Three strictly correlated electrons in a nanocrystal of 14 cubes

In continuous space, the density ρ is constant on unit cubes, listed with their lowest corners: A (2,0,0) 0.2, B (1,1,0) 0.25, C (2,1,0) 0.55, D (1,2,0) 0.15, E (2,2,0) 0.2, F (1,0,1) 0.15, G (2,0,1) 0.15, H (1,1,1) 0.6, J (2,1,1) 0.25, K (0,2,1) 0.05, L (1,2,1) 0.15, M (2,2,1) 0.15, P (1,1,2) 0.1, Q (1,2,2) 0.05. Pairs at distance d repel with w = 1/d. V is the least mean repulsion of any plan, a joint distribution of the 3 positions with density ρ.

Bounds on V are rounded outwards (lower ones down, upper ones up). Gaps come from the printed numbers.

With ∫rρ = (5.95, 4.75, 3.3) and ∫r²ρ = 26.800, the mean d² of a pair is at most (26.800 − 68.855/3) ≈ 3.848, which would need a fixed centre of mass. As w is falling and convex in d², V ≥ 1.529.

A plan on cell centres becomes a continuous one, with the same distances, when all particles slide together across their cells. This one gives V ≤ 1.900:
probability | cells | d² | repulsion, rounded
0.0125 | ABJ | 2, 2, 2 | 0.7071 + 0.7071 + 0.7071 = 2.1213
0.1875 | AEH | 4, 3, 3 | 0.5000 + 0.5774 + 0.5774 = 1.6548
0.0125 | BEJ | 2, 2, 2 | 0.7071 + 0.7071 + 0.7071 = 2.1213
0.0125 | BGM | 3, 3, 4 | 0.5774 + 0.5774 + 0.5000 = 1.6548
0.05 | BJK | 2, 3, 5 | 0.7071 + 0.5774 + 0.4472 = 1.7317
0.0125 | BJL | 2, 2, 2 | 0.7071 + 0.7071 + 0.7071 = 2.1213
0.1 | BJP | 2, 4, 2 | 0.7071 + 0.5000 + 0.7071 = 1.9142
0.05 | BJQ | 2, 5, 3 | 0.7071 + 0.4472 + 0.5774 = 1.7317
0.1375 | CDH | 2, 2, 2 | 0.7071 + 0.7071 + 0.7071 = 2.1213
0.1375 | CFL | 3, 3, 4 | 0.5774 + 0.5774 + 0.5000 = 1.6548
0.1375 | CGH | 2, 2, 2 | 0.7071 + 0.7071 + 0.7071 = 2.1213
0.1375 | CHM | 2, 2, 2 | 0.7071 + 0.7071 + 0.7071 = 2.1213
0.0125 | DFJ | 5, 3, 2 | 0.4472 + 0.5774 + 0.7071 = 1.7317

For a lower bound, take any plan and round each coordinate up or down at random, independently and without bias, to a mesh of spacing h. That adds a variance of h²/6 on average, so if w″ ≤ κ the repulsion rises by at most κh²/6 for each pair and axis, or 3κh²/2 in all. Lowering 1/d to (3c² − d²)/(2c³) for d < c makes κ = 2/c³. Whatever the plan, each cell's weight goes equally to its corners, giving node occupations m. So for any potential u on the nodes, the rounded plan costs at least the mesh bound, Σmu + min(repulsion − Σu), minimized over all their configurations. For h = 1 and c = 2.2, with an optimal u rounded:
y = 0, z = 0, x = 2, 3: m = 0.025, 0.025; u = 0.177, 0.118
y = 1, z = 0, x = 1, 2, 3: m = 0.03125, 0.125, 0.09375; u = 0.275, 0.385, 0.276
y = 2, z = 0, x = 1, 2, 3: m = 0.05, 0.14375, 0.09375; u = 0.291, 0.402, 0.291
y = 3, z = 0, x = 1, 2, 3: m = 0.01875, 0.04375, 0.025; u = 0.155, 0.21, 0.155
y = 0, z = 1, x = 1, 2, 3: m = 0.01875, 0.0625, 0.04375; u = 0.193, 0.281, 0.193
y = 1, z = 1, x = 1, 2, 3: m = 0.125, 0.26875, 0.14375; u = 0.4, 0.533, 0.4
y = 2, z = 1, x = 0, 1, 2, 3: m = 0.00625, 0.15, 0.2875, 0.14375; u = 0.146, 0.418, 0.553, 0.418
y = 3, z = 1, x = 0, 1, 2, 3: m = 0.00625, 0.04375, 0.08125, 0.04375; u = 0.035, 0.225, 0.316, 0.226
y = 0, z = 2, x = 1, 2, 3: m = 0.01875, 0.0375, 0.01875; u = 0.12, 0.198, 0.12
y = 1, z = 2, x = 1, 2, 3: m = 0.10625, 0.15625, 0.05; u = 0.307, 0.416, 0.307
y = 2, z = 2, x = 0, 1, 2, 3: m = 0.00625, 0.11875, 0.1625, 0.05; u = 0.09, 0.322, 0.434, 0.322
y = 3, z = 2, x = 0, 1, 2, 3: m = 0.00625, 0.03125, 0.04375, 0.01875; u = 0, 0.16, 0.238, 0.16
y = 1, z = 3, x = 1, 2: m = 0.0125, 0.0125; u = 0.103, 0.159
y = 2, z = 3, x = 1, 2: m = 0.01875, 0.01875; u = 0.105, 0.161
y = 3, z = 3, x = 1, 2: m = 0.00625, 0.00625; u = 0.01, 0.051
Rounded down, Σmu is 1.0916 and the minimum is 0.2707, with particles at (2, 1, 0), (3, 3, 1) and (1, 1, 2).

Finer meshes, with upper bounds from sliding plans across cells of side h (the best of which stands for V in gap/V), give
h | nodes | c | mesh bound | 3κh²/2, rounded up | V ≥ | V ≤ | gap/V | time
1 | 45 | 2.2 | 1.362 | 0.282 | 1.080 | 1.900 | 48% | 0.03 s
1/2 | 215 | 1.8 | 1.548 | 0.129 | 1.419 | 1.701 | 17% | 0.8 s
None of these lower bounds beats the first one, from the moments.

Averages over the finest plan (uncertified):
one electron in | the others' centre | nearest neighbour
A, around (2.5, 0.5, 0.5) | (1.9, 1.9, 1.2) | 1.7
B, around (1.5, 1.5, 0.5) | (2.2, 1.6, 1.5) | 1.5
C, around (2.5, 1.5, 0.5) | (1.7, 1.7, 1.4) | 1.5
D, around (1.5, 2.5, 0.5) | (2.1, 1.2, 1.3) | 1.7
E, around (2.5, 2.5, 0.5) | (1.9, 1.2, 1.3) | 1.6
F, around (1.5, 0.5, 1.5) | (2.1, 1.9, 0.9) | 1.7
G, around (2.5, 0.5, 1.5) | (1.8, 1.9, 1.1) | 1.7
H, around (1.5, 1.5, 1.5) | (2.3, 1.6, 0.8) | 1.5
J, around (2.5, 1.5, 1.5) | (1.6, 1.6, 0.9) | 1.5
K, around (0.5, 2.5, 1.5) | (2.2, 1.3, 0.9) | 2.0
L, around (1.5, 2.5, 1.5) | (2.2, 1.2, 0.9) | 1.6
M, around (2.5, 2.5, 1.5) | (1.8, 1.2, 1.0) | 1.7
P, around (1.5, 1.5, 2.5) | (2.1, 1.7, 0.7) | 1.9
Q, around (1.5, 2.5, 2.5) | (2.1, 1.4, 0.8) | 2.0